A particle in a wavy disc with the harmonics 2 and 5

A hard wall follows (ρ cos t, ρ sin t), with ρ = 1 + 0.1 cos 2t + 0.05 cos 5t. Bound the lowest eigenvalue λ of the continuum −∇² inside.

Bounds, including those on the sums u and v, are rounded outwards (lower ones down, upper ones up). Percentages come from the printed bounds.

The area is 1.00625π, so Faber–Krahn gives λ ≥ 5.747. In polar coordinates, these two sums solve −∇²ψ = k²ψ exactly, for k = 2.41 and 2.46:

u = J₀(2.41r) − 0.01 J₁(2.41r) cos θ + 0.29 J₂(2.41r) cos 2θ − 0.09 J₃(2.41r) cos 3θ − 0.14 J₄(2.41r) cos 4θ + 4.1 J₅(2.41r) cos 5θ + 0.01 J₆(2.41r) cos 6θ − 28 J₇(2.41r) cos 7θ
v = J₀(2.46r) + 0.02 J₁(2.46r) cos θ + 0.3 J₂(2.46r) cos 2θ − 0.11 J₃(2.46r) cos 3θ − 0.09 J₄(2.46r) cos 4θ + 3.7 J₅(2.46r) cos 5θ + 0.19 J₆(2.46r) cos 6θ − 25 J₇(2.46r) cos 7θ

Along the part of the wall that symmetry doesn't repeat, with each term rounded to four decimals and left out if that gives zero:

t | r | u on the wall | v on the wall
0° | 1.150 | −0.1732 − 0.0042 + 0.1379 − 0.0241 − 0.0145 + 0.1258 + 0.0001 − 0.0427 = 0.0051 | −0.1968 + 0.0080 + 0.1439 − 0.0306 − 0.0099 + 0.1240 + 0.0016 − 0.0436 = −0.0034
15° | 1.100 | −0.1199 − 0.0044 + 0.1167 − 0.0156 − 0.0063 + 0.0268 + 0.0083 = 0.0056 | −0.1446 + 0.0085 + 0.1221 − 0.0198 − 0.0043 + 0.0264 + 0.0084 = −0.0033
30° | 1.007 | −0.0110 − 0.0045 + 0.0631 + 0.0047 − 0.0605 + 0.0154 = 0.0072 | −0.0366 + 0.0087 + 0.0664 + 0.0032 − 0.0599 − 0.0008 + 0.0158 = −0.0032
45° | 0.965 | 0.0422 − 0.0038 + 0.0117 + 0.0081 − 0.0408 − 0.0095 = 0.0079 | 0.0166 + 0.0074 + 0.0150 + 0.0056 − 0.0404 − 0.0097 = −0.0055
60° | 0.975 | 0.0289 − 0.0027 − 0.0613 + 0.0170 + 0.0042 + 0.0303 − 0.0072 = 0.0092 | 0.0033 + 0.0052 − 0.0646 + 0.0218 + 0.0029 + 0.0300 + 0.0006 − 0.0074 = −0.0082
75° | 0.962 | 0.0460 − 0.0014 − 0.1047 + 0.0117 − 0.0040 + 0.0549 + 0.0127 = 0.0152 | 0.0204 + 0.0027 − 0.1105 + 0.0149 − 0.0028 + 0.0544 + 0.0130 = −0.0079
90° | 0.900 | 0.1277 − 0.1128 − 0.0063 = 0.0086 | 0.1026 − 0.1193 − 0.0044 − 0.0004 = −0.0215
105° | 0.865 | 0.1752 + 0.0015 − 0.0933 − 0.0091 − 0.0028 − 0.0338 − 0.0063 = 0.0314 | 0.1507 − 0.0029 − 0.0989 − 0.0117 − 0.0019 − 0.0336 − 0.0064 = −0.0047
120° | 0.925 | 0.0942 + 0.0028 − 0.0581 − 0.0151 + 0.0035 − 0.0238 + 0.0051 = 0.0086 | 0.0688 − 0.0054 − 0.0614 − 0.0193 + 0.0024 − 0.0236 + 0.0005 + 0.0052 = −0.0328
135° | 1.035 | −0.0460 + 0.0035 − 0.0137 + 0.0103 + 0.0561 + 0.0152 = 0.0254 | −0.0715 − 0.0069 − 0.0175 + 0.0071 + 0.0554 + 0.0155 = −0.0179
150° | 1.093 | −0.1130 + 0.0040 + 0.0671 + 0.0061 + 0.0874 − 0.0001 − 0.0266 = 0.0249 | −0.1378 − 0.0077 + 0.0703 + 0.0042 + 0.0863 − 0.0012 − 0.0272 = −0.0131
165° | 1.074 | −0.0909 + 0.0046 + 0.1149 + 0.0148 − 0.0058 − 0.0241 − 0.0071 = 0.0064 | −0.1160 − 0.0089 + 0.1205 + 0.0189 − 0.0040 − 0.0238 − 0.0072 = −0.0205
180° | 1.050 | −0.0634 + 0.0049 + 0.1306 + 0.0200 − 0.0108 − 0.0844 + 0.0236 = 0.0205 | −0.0888 − 0.0095 + 0.1371 + 0.0255 − 0.0074 − 0.0834 + 0.0010 + 0.0241 = −0.0014

A fine grid with a bound on the second derivative proves u ≥ 0.0043 and v ≤ −0.0014 on the whole wall. As v(0) = 1, a nodal domain of v lies inside, so λ ≤ 2.46² = 6.0516. If u were negative somewhere inside, that nodal domain would have the level 2.41², and so by Faber–Krahn an area of at least 0.9957π. For r ≤ 0.15, |Jₘ(x)| ≤ (x/2)ᵐ/m! gives u ≥ J₀(0.3615) − 0.007 > 0. The remaining area 0.98375π is too small. So u is positive, and by Barta λ ≥ 2.41² = 5.8081. Linear programs for the coefficients, which must leave a margin for the gaps in the grid, give:

highest order | lower | upper | gap/upper | time
0 | 4.37 | 7.74 | 44% | 0.2 s
1 | 4.60 | 7.35 | 37% | 0.3 s
2 | 5.30 | 6.52 | 19% | 0.3 s
4 | 5.31 | 6.51 | 18% | 0.5 s
7 | 5.85 | 6.03 | 3.0% | 0.6 s
11 | 5.890 | 5.985 | 1.6% | 0.9 s
17 | 5.927 | 5.948 | 0.35% | 1.4 s

The best lower bound, 5.927, beats Faber–Krahn by 3.1%.